The best shape of cluster for the t–J–V model on the decorated honeycomb lattice at n = 4/5

Spin-½ electrons move on an infinite two-dimensional lattice with sites A, B, C, D and E in each cell, and the operators c are projected so that no site is doubly occupied. Each cell's bonds, with the far end's cell offset in brackets, are A–C, B–C, B–D, B–E, D–A(1,0), E–A(0,1). Coordination numbers are 3 for A and B, and 2 for C, D and E.

  H = Σ_bonds [−t T_ij + V n_i n_j + J(S_i·S_j − (1/4) n_i n_j)],

with T_ij = Σ_σ (c†_iσ c_jσ + h.c.), n_i = n_i↑ + n_i↓ and S_i the spin at i. Here t = 1, V = 2 and J = 0.4. There are n = 4/5 electrons per site, or 4 per cell, and e is the ground-state energy per site.

Which of these clusters of six sites gives the highest lower bound on e? Sites are named by position, so B10 is site B of cell (1,0).
  (a) A01 B01 C01 D01 E10 A11
  (b) B00 C00 D00 E00 A01 C01
  (c) A00 B00 C00 D00 E00 A01

Bounds are rounded outwards (lower ones down, upper ones up). Gaps come from the printed numbers.

Averaging a ground state over the lattice's symmetries keeps its energy and gives equivalent terms equal means. The equivalent sites are A ~ B and C ~ D ~ E. So if a cluster operator h has the same total coefficient, for each type of term, as one cell of H − μ Σ n_i, then 5e − 4μ = ⟨h⟩, which is at least the lowest level λ of h over all sectors of particle number and Sᶻ. Each bound has its own best μ, and a cluster's means refer to a mixture of the lowest states of h with the right density. A cell has six bonds, so with the sites numbered as listed, equal weights are:
cluster | bonds | shape | weight of a bond | of a site (A, C)
(a) | 13 23 24 46 56 | path | 6/5 | 2/3, 1
(b) | 12 13 14 45 56 | tree | 6/5 | 1, 3/4
(c) | 13 23 24 25 56 | tree | 6/5 | 2/3, 1

Upper bounds come from trial states. Uncorrelated sites, filled at random, have energy 1.4592. A Fermi sea with one fixed spin direction on each site (a net spin of 0.20 per site, densities that differ by up to 0.77 on equivalent sites) gives e ≤ 0.8897. Separate strips holding 17/18 of the bonds, in matrix-product states of bond dimension 120, give e ≤ 0.8040. A gap is the distance from a lower bound to 0.8040, relative to the energy 1.4592 − 0.8040 = 0.6552 gained over the uncorrelated sites.

Each bound is at its best μ. N lists the particle numbers in one optimal mixture, with uncertified probabilities.
cluster | equal weights | optimized weights | gap | N | seconds
(a) | 0.5364 | 0.7043 | 15% | 4 (0.33), 5 (0.67) | 0.3
(b) | 0.5262 | 0.7221 | 13% | 4 (0.10), 5 (0.90) | 0.3
(c) | 0.3284 | 0.7405 | 9.7% | 4 (0.34), 5 (0.66) | 0.2

Cluster (c) is best after optimization, while with equal weights (a) is best. Reweighting helps (c) most, by 0.4121.

The weights of (a), at μ = 6.23, round to
  h = −1.11 T_13 − 1.44 T_23 − 1.62 T_24 − 1.4 T_46 − 0.43 T_56 + 0.16 S_1·S_3 + 0.65 S_2·S_3 + 0.78 S_2·S_4 + 0.49 S_4·S_6 + 0.32 S_5·S_6 + 2.24 n_1 n_3 + 2.66 n_2 n_3 + 3.01 n_2 n_4 + 2.76 n_4 n_6 + 0.73 n_5 n_6 − 2.52 n_1 − 6.18 n_2 − 3.76 n_6 − 8.12 n_3 − 9.48 n_4 − 1.09 n_5.
With 0, 1, 2, … electrons the lowest levels are about 0.00, −10.53, −18.91, −20.62, −21.397, −21.399, −20.88. The proved minimum gives e ≥ [−21.3993 + 6.23 × 4]/5 ≥ 0.7041. A separate certificate, not shown, has less rounded coefficients, and its own minimum over all particle numbers gives 0.7043.

The weights of (b), at μ = 6.22, round to
  h = −1.97(T_12 + T_13)/2 − 1.89 T_14 − 1.6 T_45 − 0.54 T_56 + 1.6(S_1·S_2 + S_1·S_3)/2 + 0.7 S_1·S_4 + 0.12 S_4·S_5 − 0.02 S_5·S_6 + 1.66(n_1 n_2 + n_1 n_3)/2 + 4.9 n_1 n_4 + 4.52 n_4 n_5 + 0.32 n_5 n_6 − 7.05 n_1 − 5.39 n_5 − 3.07(n_2 + n_3)/2 − 14.67 n_4 − 0.92 n_6.
The levels are about 0.00, −15.36, −18.86, −20.20, −21.271, −21.271, −20.72. The proved minimum gives e ≥ [−21.2714 + 6.22 × 4]/5 ≥ 0.7217. A separate certificate with less rounded coefficients gives 0.7221.

For (c), at μ = 6.25, h is the sum over rows of the coefficient times the average of the operators.
operators | equal share | mean at equal shares (uncertified) | optimized coefficient, rounded
T_ij, total −6:
  T_13, T_56 | 2/5 | 0.20 | −2.25
  T_23, T_25 | 2/5 | 0.46 | −3.12
  T_24 | 1/5 | 0.31 | −0.63
S_i·S_j, total 2.4:
  S_1·S_3, S_5·S_6 | 2/5 | −0.55 | −0.02
  S_2·S_3, S_2·S_5 | 2/5 | −0.01 | 1.58
  S_2·S_4 | 1/5 | −0.02 | 0.84
n_i n_j, total 11.4:
  n_1 n_3, n_5 n_6 | 2/5 | 0.75 | 4.04
  n_2 n_3, n_2 n_5 | 2/5 | 0.09 | 5.64
  n_2 n_4 | 1/5 | 0.14 | 1.72
n_i on A and B, total −12.5:
  n_1, n_6 | 2/3 | 0.88 | −4.7
  n_2 | 1/3 | 0.17 | −7.8
n_i on C, D and E, total −18.75:
  n_3, n_5 | 2/3 | 0.87 | −16.83
  n_4 | 1/3 | 0.97 | −1.92
The levels are about 0.00, −10.44, −18.40, −20.92, −21.298, −21.299, −20.86. The proved minimum gives e ≥ [−21.2988 + 6.25 × 4]/5 ≥ 0.7402. A separate certificate with less rounded coefficients gives 0.7405. Equal weights let ⟨n_1⟩ exceed ⟨n_2⟩ by 0.71, and the optimum brings both to about 0.66.

The gap 0.0635 of (c) splits among the terms of H by the difference of their uncertified means:
term | coefficient per site | mean in the bound | in the best trial state | part of the gap
T_ij | −1.2 | 0.3514 | 0.3002 | 0.0614
S_i·S_j | 0.48 | −0.2189 | −0.1870 | 0.0153
n_i n_j | 2.28 | 0.5558 | 0.5500 | −0.0132

Two shapes can share H, each adding its own λ. Pairing (c) with (a) or (b) gains nothing at this precision.

Result: 0.7405 ≤ e ≤ 0.8040, a gap of 9.7%. The lower bound comes from the separate certificate for cluster (c). The best mean-field energy found, 0.8897, is too high by 0.0857 to 0.1492.

With J and V tripled, the optimized bounds become (a) 2.8971, (b) 2.9476 and (c) 2.9663, so the lead is unchanged.